Free energy of the Ising ferromagnet on the trillium lattice

The infinite trillium lattice has sites A, B, C and D in each cell (x,y,z). The bonds are A–B, A–B(0,1,0), A–C, A–C(0,0,−1), A–D(0,1,−1), A–D(1,1,−1), B–C, B–C(−1,0,0), B–D, B–D(0,0,−1), C–D(1,0,0), C–D(1,1,0) and their translates, where a bare letter means cell 0. Each site has a spin + or −, and δᵢⱼ is 1 for equal spins and 0 otherwise. The Boltzmann weight has a factor (5/4)^δᵢⱼ for each bond. Up to a shift of the energy's zero, that is H = −ΣJσᵢσⱼ with βJ = 0.112. Z sums these weights on a box of N sites with free boundaries. Bound p = lim (ln Z)/N, which is −βf per site.

Bounds are rounded outwards (lower ones down, upper ones up). Gaps and percentages come from the printed numbers.

The best product state found is uniform. By Gibbs–Bogoliubov, p is at least any state's entropy plus its mean log weight, here ln 2 + (3/2) ln(5/4), so p ≥ 1.0278.

Order the sites by z, then y, then x, then letter, and write the weight as a product of one factor W per site, which depends on that site and on a few earlier ones, its shield. Summing over the last site turns its W into a number R(shield), and so on backwards, so each site multiplies Z by between min R and max R. Moving a positive factor from some sites in one W to their translates in another leaves p unchanged, and can make R more even. Each site is numbered 0, and its shield 1, 2, … is the first k of its list, but always includes those before the semicolon, with which it interacts.
A: D(1,1,−1), D(0,1,−1), C(0,0,−1); C(−1,0,0), A(0,−1,0), D(0,0,−1), C(0,−1,0), D(0,2,−1), A(1,−1,0), D(1,0,−1)
B: A, C(−1,0,0), A(0,−1,0), D(0,0,−1); C(−1,−1,0), C(0,−1,0), A(1,−1,0), D(1,0,−1), D(−1,0,0), D(1,1,−1)
C: B, A; C(0,−1,0), A(1,−1,0), D(1,0,−1), D(1,1,−1), C(−1,0,0), C(1,−1,0), D(2,1,−1), C(1,0,−1)
D: B, C(−1,0,0), C(−1,−1,0); C(0,−1,0), D(−1,0,0), C, D(0,−1,0), D(−1,−1,0), D(1,−1,0), C(1,−1,0)
Shield states are listed up to reversing all spins.

With nothing moved, only the sites that interact with site 0 matter.
A: W = (5/4)^(δ₀₁ + δ₀₂ + δ₀₃), so R(+++) = 125/64 + 1 = 189/64, R(++−) = R(+−+) = R(+−−) = 25/16 + 5/4 = 45/16.
B: W = (5/4)^(δ₀₁ + δ₀₂ + δ₀₃ + δ₀₄), so R(++++) = 625/256 + 1 = 881/256, R(++−−) = R(+−+−) = R(+−−+) = 2×25/16 = 25/8, and otherwise R = 205/64.
C: W = (5/4)^(δ₀₁ + δ₀₂), so R(++) = 25/16 + 1 = 41/16, R(+−) = 2×5/4 = 5/2.
D: W = (5/4)^(δ₀₁ + δ₀₂ + δ₀₃), so R(+++) = 125/64 + 1 = 189/64, R(++−) = R(+−+) = R(+−−) = 25/16 + 5/4 = 45/16.
Hence 45/16 × 25/8 × 5/2 × 45/16 ≤ e^(4p) ≤ 189/64 × 881/256 × 41/16 × 189/64, and 1.030 ≤ p ≤ 1.086.

At k = 4, move factors from 1,3 of A to 0,3 of D; 2,3 of A to 0,4 of D; 1,2 of B to 0,4 of A; 3,4 of B to 0,2 of A; 2,3 of B to 0,4 of C; 1,2 of C to 0,1 of B; 1,2 of D to 0,2 of B and 2,3 of D to 0,3 of C.
A: W = (5/4)^(δ₀₁ + δ₀₂ + δ₀₃) · (36/37)^δ₁₃ · (33/34)^δ₂₃ · (33/32)^δ₀₄ · (40/39)^δ₀₂, so R(++++) = 2.895, R(+++−) = 2.866, R(++−+) = 1.653 + 1.250 = 2.903, R(++−−) = 2.892, R(+−++) = 2.815, R(+−+−) = 2.807, R(+−−+) = 1.2511 + 1.5554 ≈ 2.807, R(+−−−) = 2.817.
B: W = (5/4)^(δ₀₁ + δ₀₂ + δ₀₃ + δ₀₄) · (32/33)^δ₁₂ · (39/40)^δ₃₄ · (18/19)^δ₂₃ · (56/55)^δ₀₁ · (37/36)^δ₀₂, so R(++++) = 3.184, R(+++−) = 3.026, R(++−+) = 3.194, R(++−−) = 1.546 + 1.477 = 3.023, R(+−++) = 3.192, R(+−+−) = 1.591 + 1.606 = 3.197, R(+−−+) = 3.029, R(+−−−) = 3.030.
C: W = (5/4)^(δ₀₁ + δ₀₂) · (19/18)^δ₀₄ · (55/56)^δ₁₂ · (34/33)^δ₀₃, so R(++++) = 1.669 + 0.982 = 2.651, R(+++−) = 1.581 + 1.037 = 2.618, R(++−+) = 1.620 + 1.012 = 2.632, R(++−−) = 1.535 + 1.068 = 2.603, R(+−++) = R(+−−−) = 1.359 + 1.250 = 2.609, R(+−+−) = R(+−−+) = 1.288 + 1.319 = 2.607.
D: W = (5/4)^(δ₀₁ + δ₀₂ + δ₀₃) · (37/36)^(δ₀₃ − δ₁₂) · (34/33)^(δ₀₄ − δ₂₃), so R(++++) = 2.897, R(+++−) = 2.869, R(++−+) = 2.816, R(++−−) = 1.520 + 1.288 = 2.808, R(+−++) = 1.655 + 1.250 = 2.905, R(+−+−) = 2.894, R(+−−+) = 2.809, R(+−−−) = 2.819.
Hence, rounding outwards, 2.806 × 3.023 × 2.602 × 2.808 ≤ e^(4p) ≤ 2.903 × 3.197 × 2.652 × 2.905, and 1.031 ≤ p ≤ 1.068.

Next, arbitrary moved factors are optimized for each side separately, the lower one by a local search. The upper bound is then the Markov entropy decomposition, which replaces the entropy per site by that of a site given its shield. Gaps are relative to Δ = p − 1.0279, the gain over uniformly random states, which is 0.0202 at the midpoint of the best bounds.
k | shield states | p ≥ | p ≤ | gap/Δ | time
2 | 18 | 1.034 | 1.069 | 173% | 0.05 s
3 | 20 | 1.034 | 1.068 | 168% | 0.05 s
4 | 32 | 1.034 | 1.065 | 153% | 0.06 s
5 | 64 | 1.042 | 1.056 | 69% | 0.07 s
6 | 128 | 1.0449 | 1.0519 | 35% | 0.1 s
7 | 256 | 1.0450 | 1.0514 | 32% | 0.1 s
8 | 512 | 1.0457 | 1.0506 | 24% | 0.2 s
9 | 1,024 | 1.0462 | 1.0500 | 19% | 0.3 s
10 | 2,048 | 1.0466 | 1.0495 | 14% | 0.7 s

The Bethe approximation, 1.0465, lies 0.50% of Δ below the best lower bound. At k = 8, the upper bound is 1.086 with nothing moved, no better with one-site factors, 1.0507 with pairs, no better with triples and 1.0506 with four-site factors, as with all factors.

The local distribution that attains the k = 10 upper bound has, uncertified, ⟨δᵢⱼ⟩ = 0.571, against 0.500 in the product state. With the weight (5/4)^(δᵢⱼ) changed to w^(δᵢⱼ), the bounds on p are these.
w | product state ≥ | k = 8 ≥ | k = 8 ≤
8/7 | 0.893 | 0.89999 | 0.90090
6/5 | 0.966 | 0.9786 | 0.9812
5/4 | 1.027 | 1.0457 | 1.0506
4/3 | 1.124 | 1.153 | 1.166
3/2 | 1.329 | 1.359 | 1.395
2 | 2.096 | 2.0977 | 2.1060